Is there a complete gap above band 2 of a rectangular lattice with plane group pg?

An atom in the infinite continuum has H = −∇² + V with

V = 0.6 cos x + 0.8 sin x sin y + 0.5 cos x sin 2y.

The coordinates are the phases bᵢ·r of the cell's reciprocal basis, so ∇² = ∂x² + 0.75∂y², with energies in units of ħ²b₁²/2m. Reciprocal vectors G = (h, j) have integer entries, and |G|² = h² + 0.75j². Bound Δ = min E₃(k) − max E₂(k), over the whole Brillouin zone of the primitive cell.

Bounds are rounded outwards (lower ones down, upper ones up), and squared distances are rounded up. Percentages and bounds on Δ come from the printed numbers, unless marked “before rounding” or “by slope”.

Term by term V ≥ −(0.6×1 + 0.8×1 + 0.5×1) = −1.9, and subdividing the cell proves V ≥ v = −1.26. Treated as separate oscillators (uncertified), the wells give Δ ≈ 1.3.

well at (in units of π) | per primitive cell | V | curvatures κ | quanta √(2κ) | lowest level
(1.17, 0.30) | 2 | −1.26 | 0.874, 1.86 | 1.32, 1.93 | 0.37

Symmetry and time reversal leave 1/4 of the zone, a quadrilateral with corners Γ = (0, 0), Y = (0, 1/2), X = (1/2, 0) and S = (1/2, 1/2), where |k|² ≤ 7/16. Plane waves up to a cutoff give upper bounds. On the rest H(k) ≥ d(G) = (|G| − |k|max)² − 1.26. If every d exceeds 1.1, subtracting Σ V|G⟩⟨G|V/(d − 1.1) over them (Schur) gives a lower matrix, whose levels below 1.1 are lower bounds at every k. Where a coarse search puts the edges, the two matrices give:

G² up to | waves | least d | E₂ at Γ | E₃ at (1/2, 1/5)
3 | 11 | (√4 − 0.661)² − 1.26 ≈ 0.5 | ≤ 0.325, no lower bound | ≤ 0.602, no lower bound
6.75 | 23 | (√7 − 0.661)² − 1.26 ≈ 2.7 | [0.270, 0.295] | [0.539, 0.554]
13 | 51 | (√15.75 − 0.661)² − 1.26 ≈ 9.7 | [0.288174, 0.288201] | [0.548308, 0.548363]
27 | 95 | (√27.75 − 0.661)² − 1.26 ≈ 20.0 | [0.288185, 0.288186] | [0.548323, 0.548324]

With 95 waves, the symmetry points and corners show that Δ ≤ 0.574 − 0.288 = 0.286:

k | levels for V = 0 | lower bands, roughly | E₂ | E₃
Γ | 0, 3/4 (×2) | −0.25 | [0.288, 0.289] | [0.573, 0.574]
Y | 3/16 (×2), 19/16 (×4) | −0.08 | [−0.081, −0.080] | [0.991, 0.992]
X | 1/4 (×2), 1 (×4) | −0.19 | [0.210, 0.211] | [0.577, 0.578]
S | 7/16 (×4) | −0.03 | [−0.030, −0.029] | [0.648, 0.649]

In between, use that H(k) − |k|² is affine in k. Cut the domain into six cells and freeze the two lowest states of each centre. Their top Ritz value is at least E₂ and convex in k, so the corners prove E₂ ≤ 0.363:

corners | top Ritz value there
Γ, (0, 1/4), (1/4, 1/4) | 0.363, 0.134, 0.157
Γ, (1/4, 0), (1/4, 1/4) | 0.350, 0.301, 0.179
(0, 1/4), Y, (1/4, 1/4) | 0.126, −0.064, 0.160
(1/4, 0), X, (1/4, 1/4) | 0.283, 0.264, 0.216
(1/4, 1/4), Y, S | 0.141, −0.017, 0.061
(1/4, 1/4), X, S | 0.168, 0.340, 0.043

For E₃, cut the domain afresh, and in each cell add to the lower matrix a large multiple of the projector on the centre's two lowest states. That has rank two, so the least eigenvalue μ is still at most E₃. For any point c, μ − |k − c|² is concave in k, so its least value at the corners bounds the whole cell. With rounded entries this gives E₃ ≥ 0.487:

corners | μ there | c | squared distance to c | least difference
Γ, Y, (1/4, 1/4) | 0.487, 0.967, 0.621 | Γ | 0, 0.188, 0.110 | 0.487
Γ, (1/4, 0), (1/4, 1/4) | 0.547, 0.550, 0.611 | (0.12, 0) | 0.015, 0.017, 0.064 | 0.532
(1/4, 0), X, (1/4, 1/4) | 0.561, 0.549, 0.559 | (0.39, 0.11) | 0.029, 0.022, 0.035 | 0.524
(1/4, 1/4), Y, S | 0.627, 0.948, 0.565 | (0.45, 0.45) | 0.070, 0.205, 0.005 | 0.557
(1/4, 1/4), X, (1/2, 1/4) | 0.578, 0.533, 0.536 | (0.46, 0.12) | 0.057, 0.013, 0.015 | 0.520
(1/4, 1/4), (1/2, 1/4), S | 0.613, 0.533, 0.613 | (1/2, 1/4) | 0.063, 0, 0.047 | 0.533

Conversely, E₂ ≥ 0.28818549 at Γ and E₃ ≤ 0.54804203 at about (0.500, 0.214), found by the bisection below, so Δ ≤ 0.25985654. The slack is the distance to that, as a share of its size. Now bisect the worst cell repeatedly, each half keeping its parent's bound if that is better. Here the corner values and distances aren't rounded. For comparison, the last column uses only that √(E + 1.26) has slope at most 1 in k, with at least as many cells.

cells | max E₂ ≤ | min E₃ ≥ | Δ ≥ | slack | time | Δ ≥, by slope
2 + 2 | 0.466 | 0.386 | −0.080 | 131% | 27 ms | −1.465
6 + 6 | 0.363 | 0.487 | 0.124 | 52% | 0.1 s | −0.673
24 + 24 | 0.2906 | 0.5445 | 0.2539 | 2.3% | 0.5 s | −0.167
100 + 100 | 0.28818562 | 0.54804190 | 0.25985628 | 0.00010% | 1.7 s | 0.107

So 0.25985628 ≤ Δ ≤ 0.25985654, and the gap is complete. Before rounding, the cutoff's uncertainty in the two levels behind the upper bound makes up 53% of this interval. Discarding the cells whose bounds rule them out puts the maximum within 0.00098 of Γ and the minimum within 0.002 of (0.5, 0.214), up to symmetry, so the gap is indirect. The symmetry points and corners alone overestimate Δ by at least 0.573 − 0.289 − 0.2599 = 0.0241. The oscillator estimate is about 5.0 times the gap.

The same proof at other depths gives:

V scaled by | max E₂ | min E₃ | Δ
0.25 | [0.699, 0.700] | [0.485, 0.487] | [−0.215, −0.212]
0.5 | [0.586, 0.588] | [0.527, 0.528] | [−0.061, −0.058]
0.75 | [0.445, 0.447] | [0.552, 0.553] | [0.105, 0.108]
1 | [0.28818549, 0.28818562] | [0.54804190, 0.54804203] | [0.25985628, 0.25985654]

The gap opens between 0.5 and 0.75 times this depth.